Truncating the repulsion without losing the lower bound: VS at 1.81 Å (quartet), in 6-31G

VS, with its nuclei 1.81 Å apart along z. We keep 11 electrons in 26 localized ROHF/6-31G orbitals of the quartet, and freeze 28 core electrons. Filled in Hartree–Fock: 1 = σ(V–S), 2 = πy(V–S), 3 = sp(S), 4 = px(S). Half filled: 5 = sd(V), 6 = dxy(V), 7 = dxz(V). Empty: 8 = dx²−y²(V), 9 = σ*(V–S), 10 = πy*(V–S). Outer (empty, and beyond the valence shells): 11–22 = s, px, py, pz, px′, py′, pz′, dxy, dyz, dz², dxz, dx²−y² on V; 23–26 = s, px, py, pz on S.

H is the Hamiltonian in these orbitals, defined by its integrals rounded to doubles, and E₀ is its lowest quartet energy, in this finite basis and not the continuum. Energies are in millihartree, measured from the Hartree–Fock energy, rounded to −1340.18864 hartree. Hartree–Fock means the solution that our iterations reach, which need not be the lowest. Bounds are proved, rounding errors included, and other numbers are only computed. The bounds are rounded outwards, and the windows between them come from the printed numbers. A solve can stop short of its optimum, usually by under 0.1 millihartree, so two solves of the same program can differ slightly.

A lower bound comes from a semidefinite program that writes H minus the bound as a sum of squares, plus terms that vanish at this electron number and spin. The P, Q and G conditions supply the squares O†O in which O is a sum of terms a_p a_q (P), of terms a†_p a†_q (Q), or of terms a†_p a_q and a constant (G). The T2′ condition supplies (C + u)†(C + u) + (C + v)(C + v)†, whose three-body parts cancel. Here C is a sum of cubic terms a†_p a_q a_r, and u and v are sums of single annihilators. We take the state with S_z = S, and use the terms of T2′ that change S_z by ½. The dual program minimizes the energy over one- and two-electron density matrices that give the vanishing terms a zero mean and no allowed square a negative one. No real state need have these relaxed density matrices.

An upper bound comes from a trial state, for which we try two or more choices of orbitals and starting point, suggested by a rough solve with T2′, and keep the most promising. Apart from the bound, we compute the state's second-order perturbation correction, from a random sample of its terms if there are too many to sum.

A selected-CI trial state of about 1 million determinants in natural orbitals gives E₀ ≤ −173.4, and second-order perturbation theory would lower its energy by 0.58. P, Q and G give E₀ ≥ −218.8, so the window between the bounds is 45.4 wide. Adding T2′ gives E₀ ≥ −177.0, a window of 3.6.

Large calculations often approximate the integrals by a few factors, but simply dropping the rest could move the energy either way. Here is a truncation that can only lower it. As a matrix on the 26·27/2 = 351 pairs of orbitals, (pq|rs) is positive semidefinite, so it is a sum of products L_pq L_rs, with symmetric factors L. Let L̂ = Σ L_pq a†_p a_q, summed over spin. Each factor contributes ½L̂² to H, less a one-electron term that cancels the self-repulsion. We keep every one-electron term. But for all except the first k factors we replace ½L̂² by its tangent ℓL̂ − ½ℓ², which lowers H by the square ½(L̂ − ℓ)². We then bound what is left with P, Q, G and T2′.

With ℓ equal to the trial state's mean of L̂, the loss is, to first order, half the sum of the dropped factors' variances, unless the truncation brings another state down. Any orthogonal mixing of the factors gives the same integrals, so we compare four ways to choose them. For each we show some factors, with their largest elements L_pq in √hartree, and then truncate further and further.

Eigenvectors. Diagonalize the matrix (pq|rs) on ordered pairs, and take the largest eigenvalues first.
factor | largest elements | Σ L_pq² | variance in the trial state
1 | 0.79 at 6,6: dxy(V), dxy(V); 0.76 at 7,7; 0.75 at 8,8 | 8500 | 120
2 | 0.51 at 3,3: sp(S), sp(S); 0.38 at 24,24; 0.37 at 4,4 | 2400 | 310
3 | 0.20 at 13,13: outer py(V), outer py(V); 0.20 at 18,6; −0.19 at 3,3 | 970 | 210
5 | 0.17 at 3,2: sp(S), πy(V–S); 0.16 at 25,23; 0.16 at 2,1 | 490 | 99
28 | 0.07 at 2,1: πy(V–S), σ(V–S); −0.06 at 26,25; 0.04 at 26,2 | 72 | 27
34 | 0.08 at 10,5: πy*(V–S), sd(V); −0.08 at 20,19; −0.05 at 10,9 | 56 | 15
52 | 0.04 at 20,5: outer dz²(V), sd(V); 0.04 at 21,7; 0.04 at 21,21 | 36 | 8.2
Keeping the first k:
k | largest error in an integral | half the dropped variance in Hartree–Fock | in the trial state | E₀ ≥ | loss
162 | 0.024 | 0.39 | 0.38 | −177.4 | 0.4
114 | 0.92 | 4.6 | 4.4 | −181.5 | 4.5
77 | 3.8 | 32 | 33 | −210.6 | 33.6
54 | 8.2 | 110 | 110 | −291.7 | 114.7
39 | 18 | 200 | 200 | −381.6 | 204.6
28 | 22 | 280 | 280 | −475.7 | 298.7

Pivoted Cholesky. Each factor removes the largest remaining diagonal element (pq|pq).
factor | largest elements | Σ L_pq² | variance in the trial state
1 | 0.86 at 6,6: dxy(V), dxy(V); 0.77 at 8,8; 0.74 at 7,7 | 7400 | 190
2 | 0.69 at 3,3: sp(S), sp(S); 0.46 at 4,4; 0.46 at 26,26 | 2500 | 210
3 | 0.40 at 1,1: σ(V–S), σ(V–S); 0.20 at 2,2; 0.19 at 4,4 | 680 | 140
5 | 0.30 at 13,13: outer py(V), outer py(V); 0.22 at 16,16; 0.20 at 14,14 | 720 | 98
12 | 0.22 at 24,24: outer px(S), outer px(S); 0.16 at 4,4; 0.10 at 23,23 | 160 | 29
15 | 0.19 at 17,17: outer pz′(V), outer pz′(V); 0.12 at 15,15; 0.10 at 16,16 | 130 | 11
25 | 0.16 at 19,10: outer dyz(V), πy*(V–S); −0.06 at 20,5; −0.05 at 22,5 | 100 | 23
Keeping the first k:
k | largest error in an integral | half the dropped variance in Hartree–Fock | in the trial state | E₀ ≥ | loss
162 | 0.080 | 0.99 | 1.1 | −178.1 | 1.1
114 | 1.1 | 19 | 18 | −194.8 | 17.8
77 | 5.1 | 120 | 110 | −293.4 | 116.4
54 | 10 | 220 | 220 | −397.0 | 220.0
39 | 15 | 310 | 300 | −488.7 | 311.7
28 | 19 | 490 | 470 | −661.0 | 484.0

Fluctuations in Hartree–Fock. Mix the factors so that their covariance matrix in Hartree–Fock is diagonal, and take the largest variance first. To break ties, we first add 10⁻⁴ times their overlap matrix Σ L_pq L′_pq.
factor | largest elements | Σ L_pq² | variance in the trial state
1 | 0.44 at 6,6: dxy(V), dxy(V); 0.39 at 8,8; 0.39 at 7,7 | 2700 | 380
2 | 0.41 at 10,10: πy*(V–S), πy*(V–S); 0.40 at 6,6; 0.39 at 7,7 | 2700 | 300
3 | 0.30 at 1,1: σ(V–S), σ(V–S); 0.22 at 20,20; 0.22 at 5,5 | 960 | 160
5 | 0.13 at 1,1: σ(V–S), σ(V–S); 0.13 at 26,3; −0.11 at 9,1 | 340 | 99
11 | 0.12 at 10,7: πy*(V–S), dxz(V); 0.09 at 21,19; 0.08 at 20,6 | 160 | 39
15 | 0.13 at 26,26: outer pz(S), outer pz(S); −0.07 at 2,2; −0.07 at 3,1 | 160 | 44
44 | 0.16 at 18,18: outer dxy(V), outer dxy(V); 0.16 at 22,22; 0.15 at 8,8 | 280 | 14
Keeping the first k:
k | largest error in an integral | half the dropped variance in Hartree–Fock | in the trial state | E₀ ≥ | loss
162 | 0.72 | under 0.001 | 0.49 | −177.5 | 0.5
114 | 16 | 0.079 | 5.4 | −183.2 | 6.2
77 | 170 | 3.5 | 18 | −199.0 | 22.0
54 | 180 | 32 | 77 | −271.1 | 94.1
39 | 250 | 91 | 150 | −357.0 | 180.0
28 | 290 | 180 | 230 | −451.2 | 274.2

Fluctuations in the trial state. Do the same with their covariance in the trial state.
factor | largest elements | Σ L_pq² | variance in the trial state
1 | 0.54 at 6,6: dxy(V), dxy(V); 0.48 at 7,7; 0.47 at 8,8 | 3300 | 400
2 | 0.44 at 3,3: sp(S), sp(S); 0.33 at 1,1; 0.31 at 4,4 | 1700 | 290
3 | 0.34 at 1,1: σ(V–S), σ(V–S); 0.28 at 6,6; 0.28 at 7,7 | 1300 | 160
5 | 0.22 at 3,2: sp(S), πy(V–S); 0.15 at 2,1; 0.14 at 25,23 | 340 | 110
6 | 0.14 at 20,20: outer dz²(V), outer dz²(V); −0.12 at 26,3; 0.12 at 3,3 | 380 | 100
14 | 0.08 at 22,5: outer dx²−y²(V), sd(V); 0.07 at 21,21; −0.07 at 19,19 | 130 | 46
25 | 0.22 at 3,3: sp(S), sp(S); 0.20 at 26,26; 0.20 at 6,6 | 630 | 28
Keeping the first k:
k | largest error in an integral | half the dropped variance in Hartree–Fock | in the trial state | E₀ ≥ | loss
162 | 2.0 | 0.062 | 0.045 | −177.1 | 0.1
114 | 13 | 1.8 | 0.65 | −178.6 | 1.6
77 | 160 | 14 | 5.4 | −191.0 | 14.0
54 | 180 | 59 | 39 | −244.0 | 67.0
39 | 200 | 130 | 110 | −326.4 | 149.4
28 | 250 | 200 | 210 | −426.2 | 249.2

The point ℓ can matter too. Any other choice adds ½ Σ (⟨L̂⟩ − ℓ)² to the first-order loss. Keeping 114 eigenvectors:
ℓ for each factor | that addition, in the trial state | E₀ ≥ | loss
its mean in the trial state | 0 | −181.5 | 4.5
its mean in Hartree–Fock | 0.11 | −181.6 | 4.6
0 | 1.0 | −182.5 | 5.5

Among these tries, the fewest factors that still beat P, Q and G on the whole H are 77 for eigenvectors, 77 for Hartree–Fock fluctuations, 77 for trial-state fluctuations and 114 for Cholesky factors.